Weighted clusters for the spin-1/2 XY model on the three-dimensional Lieb lattice, Δ = 0

Spins 1/2 sit on the infinite three-dimensional Lieb lattice (a simple cubic lattice with an extra site on every bond). Its 3D cell has four sites (A, B1 to B3), and B1(0,1,0) is B1 shifted by (0,1,0) cells. Each cell's six bonds are equivalent, with J = 1: A–B1, A–B1(0,1,0), A–B2, A–B2(0,0,1), A–B3, A–B3(−1,0,0).
H = Σ J (SˣᵢSˣⱼ + SʸᵢSʸⱼ + Δ SᶻᵢSᶻⱼ) counts each bond once, with Δ = 0 and ħ = 1. Bound the ground-state energy per site, e.

Bounds are rounded outwards (lower ones down, upper ones up). Unless stated otherwise, gaps and percentages come from the printed numbers.

Let t be the mean of ⟨SˣSˣ + SʸSʸ⟩ over the bonds and z that of ⟨SᶻSᶻ⟩ over the bonds. Then e = 1.5 t. One bond splits by its total Sᶻ, with levels −0.5, 0.5, 0. Term by term, e ≥ −(3/2) × 0.5 = −0.7500.

Any state bounds e from above. These repeat a unit along the given cell vectors, perhaps with commuting or disjoint gates on top, so that interval arithmetic can evaluate them on the infinite lattice.
optimized unit | repeated by | e ≤
four unentangled spins | (1,0,0) (0,1,0) (0,0,1) | −0.375 + 10⁻⁶
four spins with 6 commuting gates exp(−iθSᶻSᶻ), one a bond, in local axes | (1,0,0) (0,1,0) (0,0,1) | −0.4062
one 16-site cluster | (1,1,−1) (1,0,1) (1,−1,−1) | −0.3969
one 16-site cluster joined by four 4-site gates | (1,1,0) (1,0,−2) (1,−1,0) | −0.4075

For Anderson's cluster bound, spread one cell's total couplings, 6 for t and 0 for z, over the matching terms in a cluster, to make an operator W. Averaged over its symmetry copies, ⟨W⟩ = 4e in the ground state, so e ≥ λ/4 for its lowest eigenvalue λ. The weights can be tuned, and other terms added with weights that cancel over equivalent places, since neither changes that average. These are six of 35 clusters tried with tuned weights, each the best trade-off of bound and simplicity in its size range, except IV, picked as a weaker contrast:
I, A with four of its six neighbours: A, B2, B3, B2(0,0,1), B3(−1,0,0)
II, A with its six neighbours: A, B1, B2, B3, B1(0,1,0), B2(0,0,1), B3(−1,0,0)
III, A with its six neighbours and two further sites: A, B1, B1(0,1,0), A(0,−1,0), A(0,1,0), B2, B3, B2(0,0,1), B3(−1,0,0)
IV, a bond with two of its six neighbours and five further sites: A, B1, A(0,−1,0), B1(0,1,0), A(0,1,0), B1(0,−1,0), A(0,−2,0), B1(0,2,0), A(0,2,0)
V, B1 with its two neighbours and nine further sites: B1, A(0,−1,0), A, B1(0,−1,0), B2(0,−1,0), B3(0,−1,0), B2(0,−1,1), B3(−1,−1,0), B2, B3, B2(0,0,1), B3(−1,0,0)
VI, B1 with its two neighbours and ten further sites: B1, A, A(0,−1,0), B1(0,1,0), B1(0,−1,0), B2, B3, B2(0,−1,0), B2(0,0,1), B3(−1,0,0), B3(0,−1,0), B2(0,−1,1), B3(−1,−1,0)

The table has certified lower bounds on e, with the number of free weights in brackets. The gap is from a row's best bound to the best trial state's energy, relative to that energy's magnitude, 0.4075.
cluster | sites | bonds | equal weights | tuned weights | added pair terms | added four-site terms | gap | seconds
I | 5 | 4 | −0.4593 | none free | none free | none free | 13% | <0.1
II | 7 | 6 | −0.4331 | none free | none free | none free | 6.3% | 0.2
III | 9 | 8 | −0.4594 | −0.4286 (4) | −0.4282 (8) | −0.4282 (38) | 5.1% | 1
IV | 9 | 8 | −0.4982 | −0.4855 (6) | −0.4855 (18) | not run | 19% | 0.3
V | 12 | 11 | −0.4329 | −0.4250 (8) | −0.4225 (22) | not run | 3.7% | 3
VI | 13 | 12 | −0.4271 | −0.4215 (4) | −0.4192 (10) | not run | 2.9% | 2
On VI, tuned weights close 29% of the gap from −0.4271 and added pair terms 12%. The 7 sites of II beat the 9 of IV by 0.0524.

Number the sites of VI from 1 to 13. Each row's terms share its weight evenly.
for | terms | equal weight | mean in a ground state of that W | tuned weight
t | 1–2, 1–3 | 1 | −0.260 | 3.3
t | 2–4, 3–5 | 1 | −0.290 | 0.5
t | 2–6, 2–7, 2–9, 2–10, 3–8, 3–11, 3–12, 3–13 | 4 | −0.290 | 2.2
z | 1–2, 1–3 | 0 | −0.034 | −2.1
z | 2–4, 3–5 | 0 | −0.043 | 0.4
z | 2–6, 2–7, 2–9, 2–10, 3–8, 3–11, 3–12, 3–13 | 0 | −0.043 | 1.7
Equal weights let t be −0.290 on 2–6 but −0.260 on the equivalent 1–2. Tuning gives these two terms the weights 0.28 and 1.7, and both means become −0.281 in a mixture of the tuned W's lowest states. For total Sᶻ = 1/2, 3/2, 5/2, 7/2, 9/2, W's lowest levels are −1.6861, −1.6677, −1.6279, −1.5571, −1.3986, and no other sector goes below the least of them. With these rounded weights, interval Cholesky factorization proves W ≥ −1.6861, so e ≥ −0.4216. The table's −0.4215 comes from a separate certificate, with the weights tuned to seven decimals.

That optimum still tells apart operators that the lattice makes equivalent. Added terms equalize the sets (a), (b) and (c) in turn, each the best of up to four tried, using five of the six further free weights.
set | added terms | mean just before its turn | weight
(a) | SˣSˣ + SʸSʸ on 1–6, 1–7, 1–8, 1–9, 1–10, 1–11, 1–12, 1–13 | 0.262 | −2.1
(a) | SˣSˣ + SʸSʸ on 4–6, 4–7, 4–9, 4–10, 5–8, 5–11, 5–12, 5–13 | 0.268 | 1.1
(a) | SˣSˣ + SʸSʸ on 6–7, 6–10, 7–9, 8–11, 8–13, 9–10, 11–12, 12–13 | 0.268 | 1
(b) | Sᶻ₁Sᶻ₆, Sᶻ₁Sᶻ₇, Sᶻ₁Sᶻ₈, Sᶻ₁Sᶻ₉, Sᶻ₁Sᶻ₁₀, Sᶻ₁Sᶻ₁₁, Sᶻ₁Sᶻ₁₂, Sᶻ₁Sᶻ₁₃ | −0.017 | −1.1
(b) | Sᶻ₄Sᶻ₆, Sᶻ₄Sᶻ₇, Sᶻ₄Sᶻ₉, Sᶻ₄Sᶻ₁₀, Sᶻ₅Sᶻ₈, Sᶻ₅Sᶻ₁₁, Sᶻ₅Sᶻ₁₂, Sᶻ₅Sᶻ₁₃ | −0.013 | 0.5
(b) | Sᶻ₆Sᶻ₇, Sᶻ₆Sᶻ₁₀, Sᶻ₈Sᶻ₁₁, Sᶻ₈Sᶻ₁₃, Sᶻ₇Sᶻ₉, Sᶻ₉Sᶻ₁₀, Sᶻ₁₁Sᶻ₁₂, Sᶻ₁₂Sᶻ₁₃ | −0.013 | 0.6
(c) | SˣSˣ + SʸSʸ on 1–4, 1–5 | 0.261 | −0.2
(c) | SˣSˣ + SʸSʸ on 6–9, 7–10, 8–12, 11–13 | 0.268 | 0.2
The six earlier weights are now 1.8, 1.2, 3, −0.1, −0.3, 0.4. With this rounding, W ≥ −1.6791, so e ≥ −0.4198, a gain of 0.0018. With unrounded weights, the three steps bring 42%, 49% and 9% of the gain. The table's −0.4192 comes from a separate certificate, with all ten free weights tuned to seven decimals.

The best lower bound is the table's entry for VI with added pair terms, whose certificate isn't printed. So −0.4192 ≤ e ≤ −0.4075, which is 0.0325 to 0.0442 below the unentangled state's −0.375. Quantum Monte Carlo on 864 sites at temperature 1/40 gives an uncertified −0.4097 ± 0.0001, 81% of the way from the lower bound to the upper.
uncertified mean | optimum of cluster VI | best trial state | difference × coefficient in e
t | −0.2795 | −0.2717 | 0.0117
z | −0.0390 | −0.0383 | 0.0000
The last column adds up to 0.0117, which is cluster VI's gap.

Retuning cluster V, without added terms, at other values of Δ gives these bounds, beside its uncertified means:
Δ | e ≥ | t | z
−0.6 | −0.3914 | −0.28 | −0.03
−0.4 | −0.4015 | −0.28 | −0.04
−0.2 | −0.4128 | −0.28 | −0.04
0.2 | −0.4382 | −0.28 | −0.05
0.4 | −0.4523 | −0.28 | −0.05
0.8 | −0.4827 | −0.28 | −0.05
Used as a trial state at another Δ, the original ground state has energy e + (1.5 z)(Δ), which can't be below that row's bound. Since e ≤ −0.4075, Δ = 0.8 gives z ≥ (−0.4827 + 0.4075)/1.2 ≥ −0.063 and Δ = −0.6 gives z ≤ (−0.3914 + 0.4075)/(−0.9) ≤ −0.017.